Stretching zero-point energy of diiodosilane

Consider the 4 bonds of diiodosilane (SMILES I[SiH2]I), leaving out all other motion: 1 and 2 are Si–I (2.466 Å, a = 1.33 Å⁻¹); 3 and 4 are Si–H (1.484 Å, a = 1.49 Å⁻¹). With Δrᵢ a bond's extension and aᵢ its Morse parameter, let xᵢ = aᵢΔrᵢ ∈ ℝ, pᵢ = −i∂/∂xᵢ and yᵢ = 1 − exp(−xᵢ). Wilson's kinetic matrix and B3LYP/def2-SVP force constants, rounded and without couplings under 0.4%, give symmetric matrices g and f. In cm⁻¹, H = p·gp + y·fy, with

p·gp = 1.3(p₁² + p₂²) + 38.5(p₃² + p₄²) − 0.83p₁p₂ − 0.74(p₁p₃ + p₁p₄ + p₂p₃ + p₂p₄) − 0.99p₃p₄,
y·fy = 25600(y₁² + y₂²) + 33100(y₃² + y₄²) + 3300y₁y₂ + 470(y₁y₃ + y₁y₄ + y₂y₃ + y₂y₄) + 340y₃y₄.

Bound its lowest eigenvalue E. All claims are about this model, not about experiment.

Bounds, including any figure marked "at least", are rounded outwards (lower ones down, upper ones up); within lower bounds, ε and d·η/2 are rounded up, and the bonds' energies down, while the full N is shrunk slightly. The percentages below come from the printed numbers.

Uncoupled, each bond would be a Morse oscillator with energy √(gᵢᵢfᵢᵢ) − gᵢᵢ/4, in all 2·182.103 + 2·1119.246 = 2602.698. Since |2gᵢⱼpᵢpⱼ| ≤ ε(gᵢᵢpᵢ² + gⱼⱼpⱼ²) for ε = |gᵢⱼ|/√(gᵢᵢgⱼⱼ), and likewise for f, paying for the cross terms leaves the shares (0.574, 0.574, 0.881, 0.881) of the gᵢᵢ and (0.917, 0.917, 0.976, 0.976) of the fᵢᵢ. So E ≥ 2·132.16 + 2·1038.3 = 2340.92, and with one quantum in bond 1 the next level is at least 2604.13.

Completing a square with any vector field F(x) gives p·gp ≥ div F − F·g⁻¹F. Take F = N(y − η) for a matrix N with diagonal d, so that div F = Σdᵢ(1 − yᵢ), and put η = f⁻¹d/2. What remains is a quadratic form, and

E ≥ tr N − d·η/2 whenever f − Nᵀg⁻¹N ⪰ 0.

For N = diag(131.6, 131.6, 1097.7, 1097.7) that matrix has the pivots 10600, 9610, 1020, 8.62, and E ≥ 2458.6 − 18.36. The choice N = √(gf) makes the matrix vanish. Its trace is half the sum of the harmonic frequencies 308.0, 405.3, 2248.7, 2266.4, which before their rounding is at least 2614.208. It has d = (178.36, 178.36, 1128.74, 1128.74) and η = (0.00298, 0.00298, 0.0169, 0.0169), whose unrounded values give d·η/2 ≤ 19.632. A rounded version that passes the test exactly is N = [178.35, −24.3, −9.47, −9.47; −24.3, 178.35, −9.47, −9.47; −0.9, −0.9, 1128.68, −4.44; −0.9, −0.9, −4.44, 1128.68], which gives 2594.43.

From above, take the product of exp(−bᵢ(1 − mᵢ)xᵢ + bᵢyᵢ), with b = (140.3, 140.3, 29.32, 29.32) and means ⟨y⟩ = m = (0.00306, 0.00306, 0.0169, 0.0169). Its energy is 1291.57 (kinetic) + 1291.75 (variances) + 19.61 (m·fm). Ritz's method multiplies it by polynomials in y. Each distance below is to the best opposite bound, 2594.5873 or 2594.5892, relative to the anharmonic correction 19.632.

method | bound | distance | time
N diagonal | ≥ 2440.24 | 786% | 20 ms
N full (16 entries) | ≥ 2594.576 | 0.067% | 7 ms
degree 0 (1 function) | ≤ 2603.0 | 43% | 20 ms
degree 2 (15 functions) | ≤ 2594.81 | 1.1% | 30 ms
degree 4 (70 functions) | ≤ 2594.5953 | 0.041% | 30 ms
degree 6 (210 functions) | ≤ 2594.5894 | 0.011% | 50 ms
degree 8 (495 functions) | ≤ 2594.5892 | 0.0097% | 50 ms

Temple's inequality, with the variance 0.01805 at degree 8 and the next level's bound 2604.13, gives E ≥ 2594.5873. That beats the full N. So 2594.5873 ≤ E ≤ 2594.5892 for diiodosilane, and the uncoupled value is too high by at least 8.1.

Forcing some entries of N to zero, and maximizing its trace again, shows what the 3 kinds of pair with the largest |NᵢⱼNⱼᵢ| are worth; the loss is the fall in the lower bound. Couplings are relative to the geometric mean of the diagonal, and the correlation of the y's is the Ritz state's.

pairs | bonds | in g | in f | correlation | loss
(1,2) | Si–I, Si–I | −0.319 | 0.064 | −0.198 | 48
(3,4) | Si–H, Si–H | −0.013 | 0.005 | −0.009 | 8.7
(1,3) (1,4) (2,3) (2,4) | Si–I, Si–H | −0.052 | 0.008 | −0.021 | 48

For other masses, recalculate the full N, and the Ritz value at degree 8 with b and m adapted to the new g. A deuteron on bond 3 makes g₃₃ = 19.95 and 2282.362 ≤ E ≤ 2282.376.

Gaps and ratios use the printed bounds unless stated. Intermediate decimals and uncertified values are each rounded from full precision. The final lower bound is from Temple's inequality. The rounded N that is printed proves less.